The lowest energy per electron in the attractive Hubbard model on a two-dimensional net with four-rings, 8-rings and four sites per cell

Spin-½ electrons move on an infinite two-dimensional lattice with sites A, B, C and D in each cell. Each cell's bonds, with the far end's cell offset in brackets, are of four types:
  α: A–B, A–B(0,1)
  β: B–C
  γ: B–D, B–D(0,1)
  δ: C–D(1,0)
Coordination numbers are 2 for A and C, 5 for B, and 3 for D.

  H = −Σ_bonds t T_ij + Σ_sites U d_i,

with T_ij = Σ_σ (c†_iσ c_jσ + h.c.), n_i = n_i↑ + n_i↓ and d_i = n_i↑ n_i↓. Here t = 1 and U = −4. What is the least x = x_c for which H + xN ≥ 0 at every electron number N? Then −x_c is the infimum of the energy per electron.

Bounds are rounded outwards (lower ones down, upper ones up), and Lanczos's values of Δ up; a tiny safety margin can shift even round values. Percentages come from the printed bounds.

A lower bound on x_c. A pair of energy Δ shows that x_c ≥ −Δ/2. At wave vector k the one-electron levels solve ε⁴ − (6 + 4 cos k₂)ε² + (2 cos k₁ + 2 cos(k₁ − k₂))ε + 2 + 2 cos k₂ = 0. Apply c†_A↑ c†_A↓ + 3 c†_B↑ c†_B↓ + c†_C↑ c†_C↓ + 2 c†_D↑ c†_D↓, summed over the cells R with phase exp(ik·R) at k = (0, 0), to the empty lattice. Lanczos's recursion from this state has the diagonal elements −4, 0, −328/21697, ≈−0.056179, ≈−0.030136 and squared couplings 214/15, 21697/1605, ≈8.8991, ≈11.720. Numbers marked ≈ are rounded from exact fractions, which the later steps use. Two vectors give Δ = −2 − √(4 + 214/15) ≤ −6.2739, and further ones −6.8943, −7.0412 and −7.0969.
A larger basis has every configuration, up to translation, that H reaches in a few steps from a pair within one site. With 134 of them, the lowest Δ is about −7.103 at k = (0, 0), −6.798 at (0, π/2), −6.228 at (0, π), −6.502 at (2π/3, −2π/3), −6.585 at (2π/3, 2π/3), −7.024 at (π, 0) and −6.732 at (π, π/2). At k = (0, 0) the proved bounds are:
steps | configurations | x_c is at least
1 | 16 | 3.1417
2 | 42 | 3.4563
3 | 80 | 3.5264
4 | 134 | 3.5514
6 | 288 | 3.5651
9 | 624 | 3.5675
10 | 762 | 3.5676
One electron at k = (0, 0) has energy at most −3.2932, so x_c ≥ 3.2932, which is no better.

An upper bound. Spread the terms of one cell of H + xN over equivalent places in a cluster operator h, or in several (I, II, …). The whole is then a positive sum of symmetric copies of these, so if the empty state is lowest in each, it is an exact ground state. The table has the least x for which this was proved, with each type of term's total shared equally and with the shares optimized. In equal sharing, each of several clusters counts once for every symmetric copy that it has per cell. Sites are named by position, so B10 is site B of cell (1,0).
row | sites | bonds | equal weights | optimized | excess over 3.5676 | seconds
(a) | A00 B00; B00 C00; C00 D10; B00 D00 | 1α; 1β; 1δ; 1γ | 5.001 | 4.396 | 23% | 0.1
(b) | A00 B00 D01; B00 C00 D10 | 1α 1γ; 1β 1δ | 4.831 | 4.216 | 18% | 0.1
(c) | A00 B00 C00 D01; C01 A10 B10 D11 | 1α 1β 1γ; 1α 1γ 1δ | 4.341 | 4.142 | 16% | 0.1
(d) | B01 C01 B10 D11; A00 B00 B01 D01 | 1β 1γ 1δ; 2α 2γ | 5.236 | 4.009 | 12% | 0.2
(e) | C01 A10 B10 C10 D11 | 1α 1β 1γ 1δ | 4.113 | 4.099 | 15% | <0.1
(f) | B01 C01 A10 B10 D11 | 1α 1β 1γ 1δ | 5.032 | 4.070 | 14% | 0.1
(g) | C01 A10 B10 C10 B11 D11 | 2α 1β 2γ 1δ | 4.059 | 3.930 | 10% | 0.3
(h) | B01 C01 A10 B10 B11 D11 | 2α 1β 2γ 1δ | 4.242 | 3.894 | 9.1% | 0.2
(i) | C01 A10 B10 C10 B11 C11 D11 | 2α 2β 2γ 1δ | 3.928 | 3.910 | 9.6% | 0.6
(j) | C01 A10 B10 C10 B11 D11 D20 | 2α 1β 2γ 2δ | 4.561 | 3.875 | 8.6% | 1

Row (a), with sites numbered from 1 as listed, has bonds α 12 in I, β 12 in II, δ 12 in III and γ 12 in IV. At x = 4.4, take
  h on I = −2 T_12 − 4 d_1 − 0.759 d_2 + 4.4 n_1 + 1.361 n_2.
  h on II = −T_12 + 0.143 d_1 − 3.027 d_2 + 0.366 n_1 + 2.744 n_2.
  h on III = −T_12 − 0.973 d_1 + 0.217 d_2 + 1.656 n_1 + 0.606 n_2.
  h on IV = −2 T_12 − 3.384 d_1 − 4.217 d_2 + 2.673 n_1 + 3.794 n_2.
With 1, 2, … electrons the lowest levels are all positive: about 0.37, 0.006, 4.26, 6.76 on I; 0.001, 0.003, 2.15, 3.34 on II; 0.002, 0.003, 2.01, 3.77 on III; 1.16, 0.004, 3.89, 5.33 on IV. So x_c ≤ 4.4. The table's 4.396 has a separate certificate, not shown, with less rounded coefficients.

Row (b) has bonds α 12, γ 23 in I and β 12, δ 23 in II. At x = 4.22, take
  h on I = −2 T_12 − 2 T_23 − 4 d_1 − 4.176 d_2 − 2.891 d_3 + 4.22 n_1 + 3.908 n_2 + 3.209 n_3.
  h on II = −T_12 − T_23 + 0.176 d_1 − 4 d_2 − 1.109 d_3 + 0.312 n_1 + 4.22 n_2 + 1.011 n_3.
The levels are all positive: about 0.93, 0.006, 2.95, 4.07, 8.76, 11.61 on I; 0.002, 0.004, 0.43, 0.75, 4.50, 6.15 on II. So x_c ≤ 4.22. The table's 4.216 has a separate certificate.

Row (g) has bonds α 23 25, β 34, γ 36 56, δ 16. At x = 3.93, take
  h = −1.383 T_23 − 0.617 T_25 − T_34 − 1.486 T_36 − 0.514 T_56 − T_16 − 4 d_2 − 3.914 d_3 − 0.086 d_5 − 1.617 d_1 − 2.383 d_4 − 4 d_6 + 3.93 n_2 + 3.435 n_3 + 0.495 n_5 + 1.653 n_1 + 2.277 n_4 + 3.93 n_6.
The levels are all positive: about 0.17, 0.0002, 0.58, 0.97, 1.91, 2.27, 4.21, 4.99, 8.00, 9.28, 13.16, 15.44. So x_c ≤ 3.93.

Row (h) has bonds α 34 35, β 12, γ 46 56, δ 26. At x = 3.9, take
  h = −2(T_34 + T_35)/2 − T_12 − 2(T_46 + T_56)/2 − T_26 − 4 d_3 + 0.172 d_1 − 4.172(d_4 + d_5)/2 − 4 d_2 − 4 d_6 + 3.9 n_3 + 0.291 n_1 + 3.609(n_4 + n_5)/2 + 3.9 n_2 + 3.9 n_6.
The levels are all positive: about 0.003, 0.006, 0.06, 0.19, 1.29, 1.41, 3.87, 5.05, 8.08, 9.66, 13.17, 15.20. So x_c ≤ 3.9. The table's 3.894 has a separate certificate.

Row (j) is best, and equal weights reach only 3.928. Result: 3.5676 ≤ x_c ≤ 3.875. So no larger complex can lie more than 0.3074 per electron below the best of the trial states. The upper bound comes from row (j), by a separate certificate that is not shown.